Seven quantum particles joined as a network of 14 bonds: bounds from springs

Seven distinguishable particles of mass 1 move in the three-dimensional continuum at zero total momentum. They are bonded along 12, 16, 17, 23, 26, 27, 36, 37, 45, 46, 47, 56, 57, 67, and H = Σpᵢ²/2mᵢ + Σ_bonds v(r), with ħ = 1. Bound the ground-state energy E for v = −1/r and v = r⁴.

Bounds are rounded outwards (lower ones down, upper ones up), and the constants in their formulas in the safe direction; error margins can move even an exact value by one in its last digit. Percentages come from the printed numbers.

If the kinetic energy is at least Σap², with each p conjugate to its bond, then E is at least the sum of the lowest levels e(a) of ap² + v. The naive split divides each particle's 1/2m equally among its bonds. Any springs kr²/2 on the bonds give a split that wastes nothing: if their ground state has ⟨r²⟩ = (3/2)D on a bond, then a = kD²/2 and p = Σₗ⟨rₗ·r⟩pₗ/⟨r²⟩ (optimized Hall–Post). In the tables D, a and e are rounded down in turn, and sums count each bond of a row. For k = 1 the normal modes' z = ω² solve (z − 2)(z − 3)(z − 4)(z − 5)(z − 7)² = 0, and are 2, 3, 4, 5, 7, 7, so Σω = ΣD ≈ 12.67.
bonds | naive a | D | a
12, 23 | 1/6 + 1/8 = 7/24 | 0.95949 | 0.46031
16, 17, 36, 37 | 1/6 + 1/12 = 1/4 | 0.91104 | 0.41499
26, 27 | 1/8 + 1/12 = 5/24 | 0.84598 | 0.35784
45 | 1/6 + 1/6 = 1/3 | 0.99999 | 0.49999
46, 47, 56, 57 | 1/6 + 1/12 = 1/4 | 0.91568 | 0.41923
67 | 1/12 + 1/12 = 1/6 | 0.75592 | 0.28570

For v = −1/r, scaling gives e(a) = −0.25/a. The best springs obey k ∝ 1/D^(3/2), solved by iteration (0.05 s) and rounded.
bond | naive e | e at k = 1 | tuned k | D | a | e
12 (×2) | −0.8572 | −0.5432 | 0.63 | 1.1619 | 0.4252 | −0.5880
16 (×4) | −1.0000 | −0.6025 | 0.69 | 1.0862 | 0.4070 | −0.6143
26 (×2) | −1.2000 | −0.6987 | 0.82 | 0.9720 | 0.3873 | −0.6455
45 | −0.7500 | −0.5001 | 0.53 | 1.2964 | 0.4453 | −0.5615
46 (×4) | −1.0000 | −0.5964 | 0.66 | 1.1222 | 0.4155 | −0.6017
67 | −1.5000 | −0.8751 | 1 | 0.8512 | 0.3622 | −0.6903
Summing over bonds gives E ≥ −14.3644 (naive), −8.6546 (k = 1) and −8.5828 (tuned k). Parabolas α + 0.232 kr²/2 that touch v lie above it, so envelope theory gives Σα + (3/2)Σω ≤ −11.4410 + 15.8359 × √0.232, and E ≤ −3.8134. A Gaussian with variances sD has ⟨H⟩ ≤ 3.9590/s − 10.739/√s, so E ≤ −7.2825 at s = 0.544. Write it as exp(−ρ²/4s). Any function of this hyperradius ρ sees at most −0.87978∇² − 43.632/ρ in 18 dimensions, the operator that reproduces those terms, so E ≤ −7.4875.
Thus −8.5828 ≤ E ≤ −7.4875. Relative to the best upper bound, the three splits fall short by 92%, 16% and 15%, and the envelope misses by 49%. Tuning the springs closes 6% of the gap left at k = 1.

For v = r⁴, scaling gives e(a) ≥ 3.79967 a^(2/3). The best springs obey k ∝ D, solved by iteration (0.06 s) and rounded.
bond | naive e | e at k = 1 | tuned k | D | a | e
12 (×2) | 1.671 | 2.26523 | 0.97 | 0.98893 | 0.47432 | 2.31096
16 (×4) | 1.507 | 2.11399 | 0.93 | 0.94792 | 0.41782 | 2.12359
26 (×2) | 1.335 | 1.91516 | 0.88 | 0.88929 | 0.34796 | 1.87974
45 | 1.826 | 2.39361 | 1 | 1.01797 | 0.51813 | 2.45116
46 (×4) | 1.507 | 2.12837 | 0.93 | 0.95015 | 0.41979 | 2.13026
67 | 1.150 | 1.64823 | 0.79 | 0.80451 | 0.25565 | 1.53053
Summing over bonds gives E ≥ 21.044 (naive), 29.37206 (k = 1) and 29.37849 (tuned k). Parabolas α + 3.34 kr²/2 that touch v lie below it, so envelope theory gives Σα + (3/2)Σω ≥ −8.349 + 18.297 × √3.34, and E ≥ 25.089. A Gaussian with variances sD has ⟨H⟩ ≤ 4.5743/s + 186.40 s², so E ≤ 29.749 at s = 0.231. Functions of its hyperradius see at most −1.0166∇² + 0.51778 ρ⁴ in 18 dimensions, so E ≤ 29.653.
Thus 29.37849 ≤ E ≤ 29.653. Relative to the best upper bound, the three splits fall short by 29%, 0.95% and 0.93%, and the envelope misses by 15%. Tuning the springs closes 2% of the gap left at k = 1.